The order of the low levels of LiHeH⁴⁺ (isosceles triangle with apex angle 90°, R = 2 bohr)

Two electrons move in the continuum around fixed nuclei: Li and H are each a distance R from He, at an angle of 90°, where R = 2. In atomic units Ĥ = h₁ + h₂ + 1/r₁₂, with h = −∇²/2 − 3/r_Li − 2/r_He − 1/r_H. Energies omit the nuclear repulsion, 2/2 + 6/2 + 3/2.828 ≈ 5.061. The point group is Cs, with Li at (1.05, 0, 0), He at (−0.84, −0.63, 0) and H at (−1.48, 1.26, 0). Levels are numbered 1¹A′, 2¹A′, … in each sector. How much of their order can be proved?

Bounds are rounded outwards (lower ones down, upper ones up). Gaps come from the printed numbers.

The states of h below −1.08 are counted by the eigenvalues above 1 of its Birman–Schwinger kernel. Expanding that in 1950 Sturmians, with a bound on the rest, shows that eigenvalue number 22 is at most 0.976, so there are only 21: 15×a′ + 6×a″. Gaussian orbitals |i⟩ approximate those, and 4×a″ + 10×a′ more allow for correlation. Bounds on their residuals prove h ≥ Σ eᵢ|i⟩⟨i| − 1.08(1 − P), where P projects on all 35. These are the main ones used below, with their radius about the centre of charge, their mean inverse distance from each kind of centre (which shows where they sit) and their e:

orbital | √⟨r²⟩ | ⟨1/r_Li⟩ | ⟨1/r_He⟩ | ⟨1/r_H⟩ | e
1a′ | 1.17 | 2.98 | 0.51 | 0.36 | −5.877
2a′ | 1.24 | 0.59 | 1.97 | 0.52 | −4.025
3a′ | 1.72 | 0.59 | 0.66 | 0.83 | −2.641
1a″ | 1.70 | 0.75 | 0.57 | 0.39 | −2.448
4a′ | 1.6 | 0.85 | 0.84 | 0.43 | −2.320
5a′ | 2.1 | 0.66 | 0.51 | 0.70 | −2.178
6a′ | 2.3 | 0.79 | 0.39 | 0.41 | −2.079

Without repulsion a configuration has its bare energy, the sum of its e. A state with an electron outside P is only known to lie above −5.877 − 1.08 = −6.957, a ceiling on every bound from these orbitals. Bazley's projection restores part of the repulsion: by Cauchy–Schwarz, 1/r₁₂ is at least the operator that is (Q r₁₂ Q)⁻¹ on a set Q of configurations and 0 elsewhere, so that replacement lowers every level. Here Q holds all 1225 products, and the true Ĥ in the same space gives upper bounds (26 s). Each gap is relative to the level's distance below the one-electron ion at −5.866.

level | leading configuration (uncertified) | its bare energy | lower | upper | gap
1¹A′ | (1a′)² 92% | −5.877 − 5.877 = −11.754 | −10.202 | −10.046 | 3.7%
1³A′ | 1a′ 2a′ over 99% | −5.877 − 4.025 = −9.902 | −9.375 | −9.360 | 0.43%
2¹A′ | 1a′ 2a′ 93% | −5.877 − 4.025 = −9.902 | −9.321 | −9.285 | 1.1%
2³A′ | 1a′ 3a′ 91% | −5.877 − 2.641 = −8.518 | −8.029 | −8.010 | 0.89%
3¹A′ | 1a′ 3a′ 88% | −5.877 − 2.641 = −8.518 | −8.017 | −7.996 | 0.99%
1³A″ | 1a′ 1a″ 92% | −5.877 − 2.448 = −8.325 | −7.716 | −7.695 | 1.1%
1¹A″ | 1a′ 1a″ 86% | −5.877 − 2.448 = −8.325 | −7.682 | −7.656 | 1.5%
3³A′ | 1a′ 4a′ 85% | −5.877 − 2.320 = −8.197 | −7.581 | −7.555 | 1.5%
4³A′ | 1a′ 5a′ 80% | −5.877 − 2.178 = −8.055 | −7.496 | −7.473 | 1.4%
4¹A′ | 1a′ 4a′ 45% | −5.877 − 2.320 = −8.197 | −7.494 | −7.444 | 3.2%
5¹A′ | 1a′ 5a′ 40% | −5.877 − 2.178 = −8.055 | −7.457 | −7.422 | 2.2%
5³A′ | 1a′ 6a′ 84% | −5.877 − 2.079 = −7.956 | −7.364 | −7.339 | 1.7%

The same calculation puts every other level at −7.312 or above, so exactly 6·1 + 6·3 = 24 states lie lower, counting each level's spin and spatial degeneracy. The proved order is 1¹A′ < 1³A′ < 2¹A′ < {2³A′, 3¹A′} < 1³A″ < 1¹A″ < 3³A′ < {4³A′, 4¹A′, 5¹A′} < 5³A′, with chains of overlapping enclosures in braces. Within braces, 4³A′ lies below 5¹A′.

Separate Temple–Lehmann bounds with correlated Gaussians narrow 1¹A′ to [−10.0570512, −10.0569949], 1³A′ to [−9.3612332, −9.3611886] and 1³A″ to [−7.69889, −7.69773].

Where one configuration makes up at least half of both a triplet and a singlet of the same symmetry, the best of these enclosures test Hund's rule. The means are those of the pure configuration in each spin:

configuration | levels | ⟨r₁₂⟩ | ⟨1/r₁₂⟩ | singlet − triplet | lower level
1a′ 2a′ | 1³A′, 2¹A′ | 2.02, 1.98 | 0.541, 0.598 | [0.0401886, 0.0762332] | triplet
1a′ 3a′ | 2³A′, 3¹A′ | 2.14, 2.10 | 0.553, 0.606 | [−0.007, 0.033] | undecided
1a′ 1a″ | 1³A″, 1¹A″ | 1.76, 1.67 | 0.680, 0.778 | [0.01573, 0.04289] | triplet